Building the Kantorovich potential of four electrons on 10 sites of a triangular lattice

A finite lattice model has four electrons, at most one per site. Along two unit vectors at 60°, the sites are A (3,0), B (2,1), C (0,2), D (1,2), E (2,2), F (0,3), G (1,3), H (2,3), J (3,3), K (0,4):

      A
     B
  C D E
   F G H J
    K

The gate-screened pair energy 120(1/r − 1/√(r² + 36)) is rounded to w = 100, 50, 41, 27, 22, 16 at squared distances r² = 1, 3, 4, 7, 9, 13. The mean occupations are ρ = A 0.25, B 0.3, C 0.25, D 0.3, E 0.35, F 0.25, G 0.35, H 0.7, J 0.95, K 0.3. A plan is a mixture of configurations (lists of occupied sites) with these means, and V is the least mean repulsion of any plan. No quantum state with these occupations has less.

The pair energies are
    B  C   D   E   F   G   H   J   K
A 100 27  41  50  22  27  27  22  16
B     50 100 100  41  50  41  27  27
C        100  41 100  50  27  16  41
D            100 100 100  50  27  50
E                 50 100 100  50  41
F                    100  41  22 100
G                        100  41 100
H                            100  50
J                                 27

Given any potential u on the sites, call a configuration's repulsion minus its sum of u its net energy. If c is the lowest of the 210 net energies, averaging gives V ≥ c + Σ u_i ρ_i. Start from the Fermi–Amaldi potential, 3/4 of Σ_{j≠i} w_ij ρ_j, rounded: u = A 95, B 145, C 116, D 177, E 195, F 154, G 197, H 173, J 106, K 129. The lowest is ADHK, with c = 234 − 95 − 177 − 173 − 129 = −340, so V ≥ −340 + 585.55 = 245.55.

If every lowest configuration has at most k electrons in a set S, but ρ(S) > k, raising u on S by δ gains δ(ρ(S) − k), until a fuller configuration ties. Each step scans many sets for an S with a large gain. It lists the configurations that are lowest, then one that ties with them soonest and its present net energy.
1. S = HJ has ρ = 1.65 but gets 1 from ADHK. BFHJ has 2 there, at 272 − 145 − 154 − 173 − 106 = −306, so δ = 34. Now u = (95, 145, 116, 177, 195, 154, 197, 207, 140, 129), c = −374, V ≥ 267.65.
2. S = DEGHJ has ρ = 2.65 but gets 2 from ADHK, BFHJ. ADHJ has 3 there, at 267 − 95 − 177 − 207 − 140 = −352, so δ = 22. Now u = (95, 145, 116, 199, 217, 154, 219, 229, 162, 129), c = −418, V ≥ 281.95.
3. S = ABEGHJK has ρ = 3.2 but gets 3 from ADHJ, ADHK, BFHJ. AEGJ has 4 there, at 290 − 95 − 217 − 219 − 162 = −403, so δ = 15. Now u = (110, 160, 116, 199, 232, 154, 234, 244, 177, 144), c = −463, V ≥ 284.95.
4. S = CEHJK has ρ = 2.55 but gets 2 from ADHJ, ADHK, AEGJ, BFHJ. CEGJ has 3 there, at 298 − 116 − 232 − 234 − 177 = −461, so δ = 2. Now u = (110, 160, 118, 199, 234, 154, 234, 246, 179, 146), c = −467, V ≥ 286.05.
5. S = ABCGHJK has ρ = 3.1 but gets 3 from ADHJ, ADHK, AEGJ, BFHJ, CEGJ. BGHJ has 4 there, at 359 − 160 − 234 − 246 − 179 = −460, so δ = 7. Now u = (117, 167, 125, 199, 234, 154, 241, 253, 186, 153), c = −488, V ≥ 286.75.
6. S = EH has ρ = 1.05 but gets 1 from ADHJ, ADHK, AEGJ, BFHJ, BGHJ, CEGJ. AEHK has 2 there, at 284 − 117 − 234 − 253 − 153 = −473, so δ = 15. Now u = (117, 167, 125, 199, 249, 154, 241, 268, 186, 153), c = −503, V ≥ 287.5.
7. S = ACFGHJK has ρ = 3.05 but gets 3 from ADHJ, ADHK, AEGJ, AEHK, BFHJ, BGHJ, CEGJ. AGHJ has 4 there, at 317 − 117 − 241 − 268 − 186 = −495, so δ = 8. Now u = (125, 167, 133, 199, 249, 162, 249, 276, 194, 161), c = −527, V ≥ 287.9.
8. S = JK has ρ = 1.25 but gets 1 from ADHJ, ADHK, AEGJ, AEHK, AGHJ, BFHJ, BGHJ, CEGJ. BHJK has 2 there, at 272 − 167 − 276 − 194 − 161 = −526, so δ = 1. Now u = (125, 167, 133, 199, 249, 162, 249, 276, 195, 162), c = −528, V ≥ 288.15.

The lowest configurations can now be mixed into ρ, and such a plan attains the bound:
probability | configuration | repulsion | sum of u
0.25 | BFHJ | 41 + 41 + 27 + 41 + 22 + 100 = 272 | 800
0.25 | CEGJ | 41 + 50 + 16 + 100 + 50 + 41 = 298 | 826
0.2 | DHJK | 50 + 27 + 50 + 100 + 50 + 27 = 304 | 832
0.1 | ADHJ | 41 + 27 + 22 + 50 + 27 + 100 = 267 | 795
0.05 | AEGJ | 50 + 27 + 22 + 100 + 50 + 41 = 290 | 818
0.05 | AEHK | 50 + 27 + 16 + 100 + 41 + 50 = 284 | 812
0.05 | AGHJ | 27 + 27 + 22 + 100 + 41 + 100 = 317 | 845
0.05 | BHJK | 41 + 27 + 27 + 100 + 50 + 27 = 272 | 800
Hence V = 0.25·272 + 0.25·298 + 0.2·304 + 0.1·267 + 0.05·290 + 0.05·284 + 0.05·317 + 0.05·272 = 288.15, which is 102.23 below the mean field, Σ_{i<j} w_ij ρ_i ρ_j ≈ 390.38. Relative to that 102.23, the gap was 42% initially, 6.1% after step 2, 2.1% after step 4, 0.64% after step 6 and 0.24% after step 7.